Two-electron density-matrix bounds for triplet OsO, (12e, 9o)

The bond length is set to 1.67 Å. H is the Coulomb Hamiltonian of 12 electrons in the 9 natural orbitals of a ³B₂ CASSCF/def2-SVP (core potential on Os) solution, with 6 inner orbitals (4 a₁, 1 b₁, 1 b₂) kept full. This finite model is defined by its integrals in double precision, and its lower bounds say nothing about the continuum.

Orbitals (C2v labels; main atomic weights):
1 (a₁): σ on Os; Os 6s 61%, Os 5d 32%
2 (a₂): Os 5dδ
3 (b₂): π; O 2p 72%, Os 5d 27%
4 (a₁): σ; O 2p 71%, Os 5d 25%
5 (b₁): π; O 2p 66%, Os 5d 33%
6 (b₂): π*; Os 5d 72%, O 2p 27%
7 (a₁): Os 5dδ
8 (b₁): π*; Os 5d 64%, O 2p 33%
9 (a₁): σ*; Os 5d 40%, O 2p 23%, non-valence 11%

The determinant Φ with occupations |222221100⟩ and unpaired spins up lies at −164.5175 hartree. E is H's lowest triplet eigenvalue, in millihartree (mEh) from there, and −E will be called the correlation energy. How closely does each positivity condition bound E, and what does it forbid?

Energy bounds are rounded outwards (lower ones down, upper ones up). The gaps and percentages that follow come from the printed numbers, and are rounded down where marked ≥.

⟨H⟩ is linear in the one- and two-electron density matrices (the moments), so its minimum under conditions that every state obeys is a lower bound, here certified in interval arithmetic. The minimizing moments are called the optimum. With annihilators a, occupations n = a†a and their total N, ⟨B†B⟩ ≥ 0 for any linear combination B of monomials aa (D), a†a† (Q) or a†a (G). For aaa (T1) or a†aa (T2), the three-electron terms cancel in ⟨B†B + BB†⟩ ≥ 0. With S_z = S = 1, the sum rules are ⟨X(N↑ − 7)⟩ = ⟨X(N↓ − 5)⟩ = ⟨XS₊⟩ = 0 for X = 1 or a†a. They fix 21 ↑↑, 35 ↑↓ and 10 ↓↓ electron pairs, and 1, 8 and 6 hole pairs. The 1,279 distinct moments fill blocks of these sizes.
operators | A₁ | A₂ | B₁ | B₂
D, Q, ΔS_z = 0 | 25 | 16 | 20 | 20
D, Q, ΔS_z = ±1 | 8 | 8 | 10 | 10
G, ΔS_z = 0 | 50 | 32 | 40 | 40
G, ΔS_z = ±1 | 25 | 16 | 20 | 20
T1, ΔS_z = ±1/2 | 80 | 80 | 82 | 82
T1, ΔS_z = ±3/2 | 16 | 24 | 22 | 22
T2, ΔS_z = ±1/2 | 276 | 249 | 264 | 264
T2, ΔS_z = ±3/2 | 80 | 80 | 82 | 82

H couples Φ by V = 181 mEh to a function with occupations |222201120⟩ that lies Δ = 727 above it, so those two alone reach about Δ/2 − √(V² + Δ²/4) = −43. Full CI (858 ³B₂ functions) gives a state Ψ with the leading weights |222221100⟩ 0.901, |222201120⟩ 0.024, |222111111⟩ 0.020, |221212110⟩ 0.016, |221122101⟩ 0.0091, |222021102⟩ 0.0091 and occupations 1.995, 1.993, 1.969, 1.943, 1.900, 1.029, 1.003, 0.109, 0.060. Another triplet lies only about 5.5 mEh higher, so an optimum may resemble a mixture of states more than Ψ. Ψ proves E ≤ −136.793 and is numerically exact, so a lower bound's gap to that is its own slack. Among cheaper upper bounds, CISD (111 functions) gives −122.6, CISDT (402 functions) gives −130.1 and CISDTQ (723 functions) gives −135.56, with excitations counted by orbital occupations.

In the ladder, Pauli caps each spin orbital at one electron. An eigenvalue is the least value of a condition's mean square over B with coefficients of norm 1, and the last column has those below −10⁻⁵ of the next two conditions, at each optimum.
conditions | E ≥ | gap | gap over −E | seconds | eigenvalues
D | −9786 | 9649.207 | 7054% | 0.9 | Q −4.9, G −30
D+Pauli | −8276 | 8139.207 | 5950% | 0.8 | Q −1.0, G −9.2
DQ | −841 | 704.207 | 515% | 0.9 | G −1.1, T1 −0.38
DG | −171.1 | 34.307 | 25% | 1.1 | Q −0.098, T1 −0.076
DQG | −148.74 | 11.947 | 8.7% | 1.3 | T1 −0.011, T2 −0.025
DQG+T1 | −145.65 | 8.857 | 6.5% | 2.3 | T2 −0.013
DQG+T2 | −138.342 | 1.549 | 1.1% | 17 | –
DQG+T1+T2 | −138.342 | 1.549 | 1.1% | 19 | –

D alone lets orbital 7 [Os 5dδ] hold 5.50 electrons, and Pauli closes 16% of the D gap.

The D+Pauli optimum violates Q, for example on orbitals 2 [Os 5dδ] and 6 [π*]. For B = a†₂↑a†₆↑, B†B = (1−n₂↑)(1−n₆↑) = 1 − n₂↑ − n₆↑ + n₂↑n₆↑ has the rounded mean 0.000 in Ψ, but −0.980 in that optimum. In all, Q closes 91% of the D+Pauli gap. Imposing this inequality alone gains next to nothing. All of Q on these 2 orbitals gives E ≥ −8185, or 1.2% of the gain from Q.

The DQ optimum violates G, for example on orbitals 6 [π*], 7 [Os 5dδ] and 9 [σ*]. Take B₁ = a†₇↑a₆↑ and B₂ = a†₆↓a₉↓.
rounded mean of | Ψ | DQ
B₁†B₁ = n₆↑(1−n₇↑) = n₆↑ − n₆↑n₇↑ | 0.003 | 0.194
B₂†B₂ = (1−n₆↓)n₉↓ = n₉↓ − n₆↓n₉↓ | 0.022 | −0.006
B₁†B₂ = a†₆↑a₇↑a†₆↓a₉↓ = a†₆↑a†₆↓a₉↓a₇↑ | 0.000 | 0.229
The last column's −0.006 for B₂ is already impossible, and the cross term makes it worse. For B = B₁ − B₂, ⟨B†B⟩ = 0.194 − 0.006 − 2×0.229 = −0.270, against 0.025 in Ψ. In all, G closes 98% of the DQ gap. Imposing this 2×2 block alone gains next to nothing. All of G on these 3 orbitals gains next to nothing.

The DG optimum violates Q, for example on orbitals 5 [π] and 8 [π*]. For B = a†₅↑a†₈↑, B†B = (1−n₅↑)(1−n₈↑) = 1 − n₅↑ − n₈↑ + n₅↑n₈↑ has the mean 0.001 in Ψ, but −0.030 in that optimum. In all, Q closes 65% of the DG gap. Imposing this inequality alone gives E ≥ −169.0, or 9.4% of the gain from Q. All of Q on these 2 orbitals gives E ≥ −165.1, or 27% of that gain.

The DQG optimum violates T1, for example on orbitals 2 [Os 5dδ], 5 [π] and 8 [π*]. Take B₁ = a₅↓a₂↓a₂↑ and B₂ = a₈↓a₈↑a₅↓ (braces are anticommutators).
rounded mean of | Ψ | DQG
{B₁†, B₁} = n₂↑n₂↓n₅↓ + (1−n₂↑)(1−n₂↓)(1−n₅↓) = 1 − n₂↑ − n₂↓ − n₅↓ + n₂↑n₂↓ + n₂↑n₅↓ + n₂↓n₅↓ | 0.9466 | 0.9000
{B₂†, B₂} = n₅↓n₈↑n₈↓ + (1−n₅↓)(1−n₈↑)(1−n₈↓) | 0.0033 | 0.0004
{B₁†, B₂} = [n₅↓ + (1−n₅↓)]a†₂↑a†₂↓a₈↓a₈↑ = a†₂↑a†₂↓a₈↓a₈↑ | −0.0315 | −0.0627
In the last column the cross term's size exceeds the Cauchy–Schwarz limit √(0.9000×0.0004) = 0.0190. For B = B₁ + 9B₂, ⟨B†B + BB†⟩ = 0.9000 + 81×0.0004 − 18×0.0627 = −0.1962, against 0.6469 in Ψ. In all, T1 closes 26% of the DQG gap. Imposing this 2×2 block alone gives E ≥ −148.69, or 1.6% of the gain from T1. All of T1 on these 3 orbitals gives E ≥ −148.66, or 2.6% of that gain.

The DQG optimum violates T2, for example on orbitals 2, 7 [Os 5dδ] and 8 [π*]. Take B₁ = a†₂↑a₈↓a₇↓ and B₂ = a†₈↑a₇↓a₂↓.
rounded mean of | Ψ | DQG
{B₁†, B₁} = (1−n₂↑)n₇↓n₈↓ + n₂↑(1−n₇↓)(1−n₈↓) = n₂↑ − n₂↑n₇↓ − n₂↑n₈↓ + n₇↓n₈↓ | 0.946 | 0.903
{B₂†, B₂} = n₂↓n₇↓(1−n₈↑) + (1−n₂↓)(1−n₇↓)n₈↑ | 0.003 | −0.002
{B₁†, B₂} = [n₇↓ + (1−n₇↓)]a†₈↑a†₈↓a₂↓a₂↑ = a†₈↑a†₈↓a₂↓a₂↑ | −0.032 | −0.063
The last column's −0.002 for B₂ is already impossible, and the cross term makes it worse. For B = B₁ + 9B₂, ⟨B†B + BB†⟩ = 0.903 − 81×0.002 − 18×0.063 = −0.393, against 0.613 in Ψ. In all, T2 closes 87% of the DQG gap. Imposing this 2×2 block alone gives E ≥ −148.70, or 0.4% of the gain from T2. All of T2 on these 3 orbitals gives E ≥ −148.70, or 0.4% of that gain.

The DQG+T1 optimum violates T2, for example on orbitals 2 [Os 5dδ], 3 [π] and 6 [π*]. For B = a†₂↑a₆↓a₃↓, {B†, B} = (1−n₂↑)n₃↓n₆↓ + n₂↑(1−n₃↓)(1−n₆↓) = n₂↑ − n₂↑n₃↓ − n₂↑n₆↓ + n₃↓n₆↓ has the mean 0.0011 in Ψ, but −0.0011 in that optimum. In all, T2 closes 83% of the DQG+T1 gap. Imposing this inequality alone gains next to nothing. All of T2 on these 3 orbitals gains next to nothing.

The optima's moments, here and above, are uncertified. In this selection, n with no arrow counts both spins, and S is an orbital's spin.
rounded mean of | Ψ | DQG+T1+T2 | DQG+T1 | DQG | DQ
n₁ | 1.995 | 1.995 | 1.988 | 1.986 | 1.921
n₂ | 1.993 | 1.985 | 1.944 | 1.916 | 1.524
n₃ | 1.969 | 1.968 | 1.964 | 1.962 | 1.604
n₄ | 1.943 | 1.939 | 1.936 | 1.934 | 1.581
n₅ | 1.900 | 1.898 | 1.889 | 1.887 | 1.591
n₆ | 1.029 | 1.030 | 1.030 | 1.030 | 1.075
n₇ | 1.003 | 1.010 | 1.044 | 1.068 | 1.252
n₈ | 0.109 | 0.112 | 0.135 | 0.146 | 1.005
n₉ | 0.060 | 0.064 | 0.071 | 0.072 | 0.448
a†₈↑a†₈↓a₅↓a₅↑ | −0.154 | −0.155 | −0.166 | −0.169 | −0.111
a†₉↑a†₉↓a₄↓a₄↑ | −0.100 | −0.103 | −0.113 | −0.115 | −0.320
a†₈↑a†₈↓a₂↓a₂↑ | −0.032 | −0.033 | −0.042 | −0.063 | −0.008
S₆·S₇ | 0.241 | 0.239 | 0.229 | 0.225 | 0.125
S₅·S₈ | −0.025 | −0.024 | −0.025 | −0.023 | 0.007

So −138.342 ≤ E ≤ −136.793. CISD provably holds at least 122.6/148.74 ≥ 82.4% of the correlation energy by DQG, and 122.6/138.342 ≥ 88.6% by DQG+T1+T2.